Sturmian bounds for H₄³⁺ as a piece of the simple cubic lattice

Nuclei 1–4, each of charge 1, are fixed at (0,1,0), (1,0,0), (1,1,0) and (1,1,1), in units of 3. An electron in ℝ³, at distances r₁, …, r₄ from them, has H = −½Δ − 1/r₁ − 1/r₂ − 1/r₃ − 1/r₄ in atomic units. We enclose its ground energy E.

Bounds are rounded outwards (lower ones down, upper ones up), and the ratios Mv/v up for E's lower bound and down for its upper one. Gaps and percentages of −E come from the printed bounds.

The point group C₃v makes the sites within {1,2,4} equivalent. The table gives the distances Rᵢⱼ, the potential of the other charges Zⱼ, and ⟨H⟩ (rounded up) in each nucleus's own 1s orbital. Distances, overlaps and matrices are shown rounded, but used unrounded.
site | to 1 | to 2 | to 3 | to 4 | Σ Zⱼ/Rᵢⱼ | 1s energy
1 | 0 | 4.24 | 3 | 4.24 | 0.805 | −1.30
3 | 3 | 3 | 0 | 3 | 1.00 | −1.49
Site 3 gives E ≤ −1.49, and merging all 4 units of charge gives E ≥ −8.

In the inner product of −½Δ + k²/2, k/rᵢ = Σₙ Pᵢₙ/n, where Pᵢₙ projects on the n² Sturmians of shell n about site i (hydrogen orbitals, all with exponent k). So H ≥ −k²/2 exactly when K = Σ ZᵢPᵢₙ/n is at most k (Birman–Schwinger). Past shell N, replacing 1/n by 1/(N+1) raises K and gives a lower bound on E, while replacing it by 0 gives an upper bound. As Σₙ Pᵢₙ = 1, either leaves a finite matrix.

For N = 1, K ≤ 2 + ½Σ ZᵢPᵢ₁, and that sum's nonzero eigenvalues are those of Mᵢⱼ = S(Rᵢⱼ)Zⱼ, with the overlap S(R) = (1+kR)e^(−kR). For a positive v, the top one lies between the least and greatest (Mv)ᵢ/vᵢ (Collatz–Wielandt). At k = 2.55, S(3) = 0.0041 and the rest are under 0.0005. With v = 1 the greatest ratio is 1.013. So K ≤ 2 + 1.013/2 ≤ 2.55, and E ≥ −3.25125.
For the upper bound, K ≥ Σ ZᵢPᵢ₁. At k = 1.22, S(3) = 0.120 and S(4.24) = 0.035. Here are M, with its columns summed over equivalent sites, and a v:
M | 1,2,4 | 3 | v | Mv/v
1 | 1.070 | 0.120 | 2 | 1.249
3 | 0.360 | 1 | 3 | 1.239
So K reaches 1.239 ≥ 1.22, and E ≤ −0.7442.

More shells, with k tuned, give these bounds in interval arithmetic. Only functions invariant under C₃v are needed, as the ground state is positive.
N | functions | tail 4/(N+1) | lower | upper | gap/(−E) | time
1 | 2 | 2 | −3.14 | −0.76 | 151% | 20 ms
2 | 7 | 4/3 | −2.06 | −1.02 | 66% | 20 ms
3 | 16 | 1 | −1.71 | −1.31 | 25% | 20 ms
4 | 31 | 4/5 | −1.63 | −1.49 | 8.9% | 20 ms
6 | 83 | 4/7 | −1.590 | −1.553 | 2.4% | 30 ms
8 | 174 | 4/9 | −1.582 | −1.564 | 1.1% | 60 ms
12 | 514 | 4/13 | −1.5774 | −1.5720 | 0.34% | 0.4 s
16 | 1137 | 4/17 | −1.5763 | −1.5737 | 0.17% | 2.9 s
19 | 1841 | 1/5 | −1.5759 | −1.5742 | 0.11% | 6.2 s
From N = 12 to 19 the gap falls like N^−2.5. The upper bound passes site 3's −1.49 by N = 6. An uncertified Ritz calculation in 208 Gaussians gives −1.5752.

A cut only misprices the weight beyond it. Here, uncertified, are the N = 19 trial state's weights ⟨Pᵢₙ⟩ in percent, the Gaussians' ⟨1/rᵢ⟩ = −∂E/∂Zᵢ, and the same derivative of the N = 2 lower bound.
site | n=1 | 2 | 3 | 4 | 5 | 6 | n>6 | ⟨1/rᵢ⟩ | at N=2
1 | 8.5 | 13.6 | 27.3 | 30.2 | 11.0 | 2.0 | 7.4 | 0.403 | 0.848
3 | 52.4 | 27.4 | 12.1 | 3.7 | 2.0 | 0.8 | 1.6 | 0.822 | 1.27
So ⟨−½Δ⟩ ≈ −1.575 + 3×0.403 + 0.822 ≈ 0.46. Cutting only some sites from 12 shells to 2 drops the lower bound from −1.578 to −2.020 for {1,2,4} (28% of −E) and −1.598 for {3} (1.3%).

Multiplying every length by t, at N = 12, with the nuclear repulsion U ≥ 1.707/t:
t | E | gap/(−E) | E + U at least
0.25 | [−3.9206, −3.9188] | 0.046% | 2.90
0.5 | [−2.5603, −2.5577] | 0.10% | 0.853
0.75 | [−1.9346, −1.9309] | 0.19% | 0.341
1 | [−1.5774, −1.5720] | 0.34% | 0.129
1.25 | [−1.3506, −1.3425] | 0.60% | 0.0150
1.5 | [−1.199, −1.186] | 1.1% | −0.0610
2 | [−1.018, −0.993] | 2.5% | −0.165